Is there a complete gap above band 1 of a square lattice with plane group p4?

An atom in the infinite continuum has H = −∇² + V with

V = −1.5 (cos x + cos y) − 1.5 cos x cos y + 0.6 [cos(2x + y) + cos(x − 2y)].

Lengths are in units of a/2π and energies of (2πħ/a)²/2m, for a square of side a. Reciprocal vectors G = (h, j) have integer entries, and |G|² = h² + j². Bound Δ = min E₂(k) − max E₁(k), over the whole Brillouin zone of the primitive cell.

Bounds are rounded outwards (lower ones down, upper ones up), and squared distances are rounded up. Percentages and bounds on Δ come from the printed numbers, unless marked “before rounding” or “by slope”.

Term by term V ≥ −(1.5×2 + 1.5×1 + 0.6×2) = −5.7, and subdividing the cell proves V ≥ v = −3.31.

Symmetry and time reversal leave 1/4 of the zone, a triangle with corners Γ = (0, 0), M = (1/2, 1/2) and M′ = (1/2, −1/2), where |k|² ≤ 1/2. Plane waves up to a cutoff give upper bounds. On the rest H(k) ≥ d(G) = (|G| − |k|max)² − 3.31. If every d exceeds −0.3, subtracting Σ V|G⟩⟨G|V/(d + 0.3) over them (Schur) gives a lower matrix, whose levels below −0.3 are lower bounds at every k. Where a coarse search puts the edges, the two matrices give:

G² up to | waves | least d | E₁ at M | E₂ at X = (1/2, 0)
2 | 9 | (√4 − 0.707)² − 3.31 ≈ −1.6 | ≤ −1.70, no lower bound | ≤ 0.18, no lower bound
5 | 21 | (√8 − 0.707)² − 3.31 ≈ 1.2 | [−2.008, −1.936] | [−0.58, −0.37]
13 | 45 | (√16 − 0.707)² − 3.31 ≈ 7.5 | [−1.95056, −1.94967] | [−0.4178, −0.4163]
29 | 97 | (√32 − 0.707)² − 3.31 ≈ 21.2 | [−1.95022, −1.95021] | [−0.41726, −0.41725]

With 97 waves, the symmetry points and corners show that Δ ≤ −0.41 + 1.96 = 1.55:

k | levels for V = 0 | E₁ | E₂
Γ | 0, 1 (×4) | [−1.96, −1.95] | [−0.36, −0.35]
X = (1/2, 0) | 1/4 (×2) | [−1.96, −1.95] | [−0.42, −0.41]
M | 1/2 (×4) | [−1.96, −1.95] | [−0.42, −0.41]

In between, use that H(k) − |k|² is affine in k. Cut the domain into six cells and freeze the lowest state of each centre. Its energy is at least E₁ and convex in k, so the corners prove E₁ ≤ −1.88:

corners | top Ritz value there
Γ, (1/4, 1/4), (1/2, 0) | −1.89, −1.92, −1.88
Γ, (1/2, 0), (1/4, −1/4) | −1.89, −1.88, −1.92
(1/4, −1/4), (1/2, −1/4), M′ | −1.91, −1.93, −1.91
(1/4, −1/4), (1/2, 0), (1/2, −1/4) | −1.91, −1.92, −1.93
(1/4, 1/4), (1/2, 1/4), (1/2, 0) | −1.91, −1.93, −1.92
(1/4, 1/4), M, (1/2, 1/4) | −1.91, −1.91, −1.93

For E₂, cut the domain afresh, and in each cell add to the lower matrix a large multiple of the projector on the centre's lowest state. That has rank one, so the least eigenvalue μ is still at most E₂. For any point c, μ − |k − c|² is concave in k, so its least value at the corners bounds the whole cell. With rounded entries this gives E₂ ≥ −0.53:

corners | μ there | c | squared distance to c | least difference
Γ, (1/4, 1/4), (1/2, 0) | −0.43, −0.42, −0.49 | (0.31, 0) | 0.10, 0.07, 0.04 | −0.53
Γ, (1/2, 0), (1/4, −1/4) | −0.43, −0.49, −0.42 | (0.31, 0) | 0.10, 0.04, 0.07 | −0.53
(1/4, −1/4), (1/2, −1/4), M′ | −0.43, −0.43, −0.45 | (0.39, −0.39) | 0.04, 0.04, 0.03 | −0.48
(1/4, −1/4), (1/2, 0), (1/2, −1/4) | −0.42, −0.43, −0.43 | (0.4, −0.13) | 0.04, 0.03, 0.03 | −0.46
(1/4, 1/4), (1/2, 1/4), (1/2, 0) | −0.42, −0.43, −0.43 | (0.4, 0.13) | 0.04, 0.03, 0.03 | −0.46
(1/4, 1/4), M, (1/2, 1/4) | −0.43, −0.45, −0.43 | (0.39, 0.39) | 0.04, 0.03, 0.04 | −0.48

Conversely, E₁ ≥ −1.95022 at M′ and E₂ ≤ −0.41725 at X = (1/2, 0), so Δ ≤ 1.53297. The slack is the distance to that, as a share of its size. Now bisect the worst cell repeatedly, each half keeping its parent's bound if that is better. Here the corner values and distances aren't rounded. For comparison, the last column uses only that √(E + 3.31) has slope at most 1 in k, with at least as many cells.

cells | max E₁ ≤ | min E₂ ≥ | Δ ≥ | slack | time | Δ ≥, by slope
1 + 1 | −1.67 | −0.90 | 0.77 | 50% | 8 ms | −1.48
6 + 6 | −1.88 | −0.52 | 1.36 | 11% | 56 ms | 0.05
24 + 24 | −1.936 | −0.434 | 1.502 | 2.0% | 0.2 s | 0.79
100 + 100 | −1.9490 | −0.4175 | 1.5315 | 0.096% | 0.96 s | 1.17
400 + 100 | −1.95021 | −0.41745 | 1.53276 | 0.014% | 1.9 s | 1.36

So 1.53276 ≤ Δ ≤ 1.53297, and the gap is complete. Before rounding, the cutoff's uncertainty in the two levels behind the upper bound makes up under 1% of this interval. Discarding the cells whose bounds rule them out puts the maximum within 0.01 of M′, up to symmetry.

The same proof at other depths gives:

V scaled by | max E₁ | min E₂ | Δ
0.25 | [−0.03, −0.02] | [0.37, 0.38] | [0.39, 0.41]
0.5 | [−0.63, −0.62] | [0.29, 0.30] | [0.91, 0.93]
0.75 | [−1.28, −1.26] | [0.00, 0.02] | [1.26, 1.30]
1 | [−1.95022, −1.95021] | [−0.41745, −0.41725] | [1.53276, 1.53297]